Consistent marginals for the spin-3/2 XY chain with single-ion anisotropy

Each site n ∈ ℤ has a spin Sₙ of length 3/2 (ħ = 1), and

H = Σₙ [−SˣₙSˣₙ₊₁ − 0.5 [SʸₙSʸₙ₊₁ + (Sᶻₙ)²]].

Bound the ground-state energy per site, e, by requiring a cluster's density matrix to look translation invariant.

Gaps and percentages come from the printed, rounded numbers, unless stated otherwise.

On S₁S₂S₃, sharing each term equally among its copies gives

K = −(1/2) (Sˣ₁Sˣ₂ + Sˣ₂Sˣ₃) − (1/4) (Sʸ₁Sʸ₂ + Sʸ₂Sʸ₃) − (1/6) [(Sᶻ₁)² + (Sᶻ₂)² + (Sᶻ₃)²],

whose translates add up to H. The sectors of K begin at −2.70124 for even parity of the number of steps down from all spins up and −2.70124 for odd. So e ≥ −2.7013 (bounds are verified and rounded outwards). Averaged over translations, the true state has the same reduced density matrix (marginal) on S₁S₂ and S₂S₃, and minimizing ⟨K⟩ under that condition raises the bound to −2.6893. To see what matters, each row below requires one more operator to have the same mean on all its copies in the cluster. Each was picked for its gain and simplicity, from up to 13 tried at that step. Any last rows that gained almost nothing are left out.

operator | copies' means in the previous optimal density matrix | e ≥ | part of the full gain so far
(Sᶻₙ)² | 0.93, 0.84, 0.93 | −2.6981 | 27%
(Sˣₙ)² | 2.208, 2.182, 2.208 | −2.6896 | 98%

The multipliers of these conditions add terms that cancel between translates. Rounded, they give the certificate

K′ = −0.5 Sˣ₁Sˣ₂ − 0.5 Sˣ₂Sˣ₃ − 0.25 Sʸ₁Sʸ₂ − 0.25 Sʸ₂Sʸ₃ − 0.1 (Sᶻ₁)² − 0.3 (Sᶻ₂)² − 0.1 (Sᶻ₃)² + 0.25 (Sˣ₁)² − 0.5 (Sˣ₂)² + 0.25 (Sˣ₃)².

The sectors of K′ begin at −2.68981 for even parity and −2.68981 for odd. So e ≥ −2.6899. The last row's −2.6896 uses the multipliers before rounding, and the full −2.6893 uses all the conditions, in separate certificates.

On S₁…S₄, equal shares give −2.69782, and equal marginals on S₁S₂S₃ and S₂S₃S₄ give −2.68608.

operator | copies' means in the previous optimal density matrix | e ≥ | part of the full gain so far | lost if only this row is dropped (from unrounded values)
(Sᶻₙ)² | 0.96, 0.85, 0.85, 0.96 | −2.69377 | 34% | 62%
SˣₙSˣₙ₊₁ | 2.182, 2.163, 2.182 | −2.68661 | 95% | 0.4%
(Sˣₙ)²(Sˣₙ₊₁)² | 4.917, 4.909, 4.917 | −2.68627 | 98% | 3%

Rounded, the multipliers of these conditions give

K″ = −0.25 Sˣ₁Sˣ₂ − 0.5 Sˣ₂Sˣ₃ − 0.25 Sˣ₃Sˣ₄ − 0.15 Sʸ₁Sʸ₂ − 0.2 Sʸ₂Sʸ₃ − 0.15 Sʸ₃Sʸ₄ − 0.05 (Sᶻ₁)² − 0.2 (Sᶻ₂)² − 0.2 (Sᶻ₃)² − 0.05 (Sᶻ₄)² + 0.05 (Sˣ₁)²(Sˣ₂)² − 0.1 (Sˣ₂)²(Sˣ₃)² + 0.05 (Sˣ₃)²(Sˣ₄)².

The sectors of K″ begin at −2.687032 for even parity and −2.686858 for odd. So e ≥ −2.68704. The last row's −2.68627 uses the multipliers before rounding, and the full −2.68608 uses all the conditions, in separate certificates.

Matrix-product states of bond dimension χ give e ≤ −2.6846 (χ = 2), −2.68513 (χ = 4) and −2.68514 (χ = 8 to 32). The best product state found has −2.65903, so the correlation energy is about 0.02611. The table's three lower bounds impose no condition, equal means for the terms of H, and equal marginals. The gap from the third to −2.68514 is given relative to the correlation energy.

cluster | states | no condition | terms of H | marginals | gap | time
S₁S₂ | 16 | −2.766 | −2.766 | −2.766 | 310% | 0.02 s
S₁S₂S₃ | 64 | −2.7013 | −2.6981 | −2.6893 | 16% | 0.04 s
S₁…S₄ | 256 | −2.69782 | −2.6865 | −2.68608 | 3.6% | 0.7 s

Hence −2.68608 ≤ e ≤ −2.68514. The lower bound comes from the marginals on S₁…S₄, by a separate certificate that is not printed. On S₁…S₄, operators outside H close 31% of the gap left at −2.6865.

uncertified mean | optimum on 3 spins | on 4 | trial state
SˣₙSˣₙ₊₁ | 2.178 | 2.183 | 2.187
SʸₙSʸₙ₊₁ | 0.138 | 0.119 | 0.111
(Sᶻₙ)² | 0.884 | 0.887 | 0.886
(Sˣₙ)² | 2.205 | 2.210 | 2.212

The optimum has entropy 1.00 bits on S₁S₂S₃ but 1.14 on S₁S₂, a drop that no translation-invariant state can have. On S₁…S₄ the drop is 1.1 bits.

With coefficient g on O = (Sᶻₙ)², equal marginals within S₁S₂S₃ and freshly optimized trial states with χ ≤ 16 give:

g | e ≥ | e ≤ | product state | gap | ⟨O⟩ at the optimum | in the trial state
−0.25 | −2.4782 | −2.4735 | −2.4456 | 17% | 0.807 | 0.809
−0.5 | −2.6893 | −2.68514 | −2.65903 | 16% | 0.884 | 0.886
−0.75 | −2.9213 | −2.9174 | −2.8926 | 16% | 0.976 | 0.975
−1 | −3.1806 | −3.1741 | −3.1491 | 26% | 1.106 | 1.083
−1.5 | −3.829 | −3.789 | −3.746 | 93% | 1.541 | 1.419